The best shape of cluster for the extended Hubbard model on the CdSO₄ net at n = 2/3

Spin-½ electrons move on an infinite three-dimensional lattice with sites A and B in each cell. Each cell's bonds, with the far end's cell offset in brackets, are of two types:
  α: A–B, B–A(0,0,1)
  β: A–A(1,0,0), B–B(0,1,0)
Each site has four bonds.

  H = Σ_bonds [−t T_ij + V n_i n_j] + Σ_sites U d_i,

with T_ij = Σ_σ (c†_iσ c_jσ + h.c.), n_i = n_i↑ + n_i↓ and d_i = n_i↑ n_i↓. Here t = 1, V = 1.5 and U = 3. There are n = 2/3 electrons per site, or 4/3 per cell, and e is the ground-state energy per site.

Which of these clusters of four sites gives the highest lower bound on e? Sites are named by position, so B100 is site B of cell (1,0,0).
  (a) A000 B000 B010 B020
  (b) A001 B100 A101 A201
  (c) A000 B000 A001 A100
  (d) A000 B000 B010 A100
  (e) A000 B000 A001 B010
  (f) A000 B000 A010 B010

Bounds are rounded outwards (lower ones down, upper ones up). Gaps come from the printed numbers.

Averaging a ground state over the lattice's symmetries keeps its energy and gives equivalent terms equal means. All sites are equivalent. So if a cluster operator h has the same total coefficient, for each type of term, as one cell of H − μ Σ n_i, then 2e − (4/3)μ = ⟨h⟩, which is at least the lowest level λ of h over all sectors of particle number and Sᶻ. Each bound has its own best μ, and a cluster's means refer to a mixture of the lowest states of h with the right density. A cell has two α bonds and two β bonds, so with the sites numbered as listed, equal weights are:
cluster | bonds | shape | weight of a bond (α, β) | of a site
(a) | α 12, β 23 34 | path | 2, 1 | 1/2
(b) | α 23, β 13 34 | star | 2, 1 | 1/2
(c) | α 12 23, β 14 | path | 1, 2 | 1/2
(d) | α 12, β 14 23 | path | 2, 1 | 1/2
(e) | α 12 23, β 24 | star | 1, 2 | 1/2
(f) | α 12 34, β 24 | path | 1, 2 | 1/2

Upper bounds come from trial states. Uncorrelated sites, filled at random so as to minimize just the on-site terms, have energy 4/3. A Hartree–Fock state in a doubled cell (densities that differ by up to 0.48 on equivalent sites) gives e ≤ −0.1042. Separate rods holding 3/4 of the bonds, in matrix-product states of bond dimension 50, give e ≤ 0.1178. A gap is the distance from a lower bound to −0.1042, relative to the energy 4/3 + 0.1042 ≈ 1.4375 gained over the uncorrelated sites.

Each bound is at its best μ. N lists the particle numbers in one optimal mixture, with uncertified probabilities.
cluster | equal weights | optimized weights | gap | N | seconds
(a) | −1.4938 | −1.3835 | 89% | 2 (0.35), 3 (0.63), 4 (0.02) | 0.2
(b) | −1.2605 | −1.1727 | 74% | 2 (0.614), 3 (0.107), 4 (0.278), others (0.001) | <0.1
(c) | −1.4938 | −1.3835 | 89% | 2 (0.35), 3 (0.63), 4 (0.02) | 0.2
(d) | −1.3837 | −1.3125 | 84% | 2 (0.40), 3 (0.53), 4 (0.07) | 0.1
(e) | −1.2605 | −1.1727 | 74% | 2 (0.614), 3 (0.107), 4 (0.278), others (0.001) | 0.1
(f) | −1.3837 | −1.3125 | 84% | 2 (0.40), 3 (0.53), 4 (0.07) | <0.1

Clusters (b) and (e) tie for best either way.

The weights of (c), at μ = 1.68, round to
  h = −1.23 T_12 − 0.77 T_23 − 2 T_14 + 4.56 d_1 + 1.19 d_2 − 0.22 d_3 + 0.47 d_4 + 2.54 n_1 n_2 + 0.46 n_2 n_3 + 3 n_1 n_4 − 1.9 n_1 − 1.16 n_2 + 0.08 n_3 − 0.38 n_4.
With 0, 1, 2, … electrons the lowest levels are about 0.00, −3.72, −5.007, −5.007, −5.007, −3.24, −1.28, 8.88, 23.28. The proved minimum gives e ≥ [−5.0072 + 1.68 × 4/3]/2 = −1.3836. A separate certificate, not shown, has less rounded coefficients, and its own minimum over all particle numbers gives −1.3835.

For (b), at μ = 2.63, h is the sum over rows of the coefficient times the average of the operators.
operators | equal share | mean at equal shares (uncertified) | optimized coefficient, rounded
d_i, total 6:
  d_1, d_4 | 1/2 | 0.03 | 1.27
  d_2 | 1/4 | 0.08 | 0.64
  d_3 | 1/4 | 0.13 | 4.09
n_i, total −5.26:
  n_1, n_4 | 1/2 | 0.68 | −2.23
  n_2 | 1/4 | 0.68 | −0.93
  n_3 | 1/4 | 0.63 | −2.1
The terms that leave no choice add −2 T_23 − 2(T_13 + T_34)/2 + 3 n_2 n_3 + 3(n_1 n_3 + n_3 n_4)/2.
The levels are about 0.00, −4.06, −5.853, −5.851, −5.849, −5.820, −5.844, 4.87, 19.48. The proved minimum gives e ≥ [−5.8534 + 2.63 × 4/3]/2 ≥ −1.1734. A separate certificate with less rounded coefficients gives −1.1727. Equal weights let ⟨d_3⟩ exceed ⟨d_1⟩ by 0.10, and the optimum brings both to about 0.12.

The gap 1.0685 of (b) splits among the terms of H by the difference of their uncertified means:
term | coefficient per site | mean in the bound | in the best trial state | part of the gap
T_ij on α bonds | −1 | 1.269 | 0.689 | 0.580
T_ij on β bonds | −1 | 0.921 | 0.755 | 0.166
d_i | 3 | 0.119 | 0.126 | 0.021
n_i n_j on α bonds | 1.5 | 0.179 | 0.327 | 0.222
n_i n_j on β bonds | 1.5 | 0.262 | 0.315 | 0.080

Two shapes can share H, each adding its own λ. Pairing (b) with (e) gives −1.1027, with (c) −1.1550 and with (f) −1.1721, and pairing it with (a) or (d) gains nothing at this precision.

Result: −1.1027 ≤ e ≤ −0.1042, a gap of 69%. The lower bound comes from pairing (b) with (e), by a separate certificate that is not shown.

With U and V set to zero, the optimized bounds become (a) −2.4121, (b) −2.2762, (c) −2.4121, (d) −2.3682, (e) −2.2762 and (f) −2.3682, so the lead is unchanged.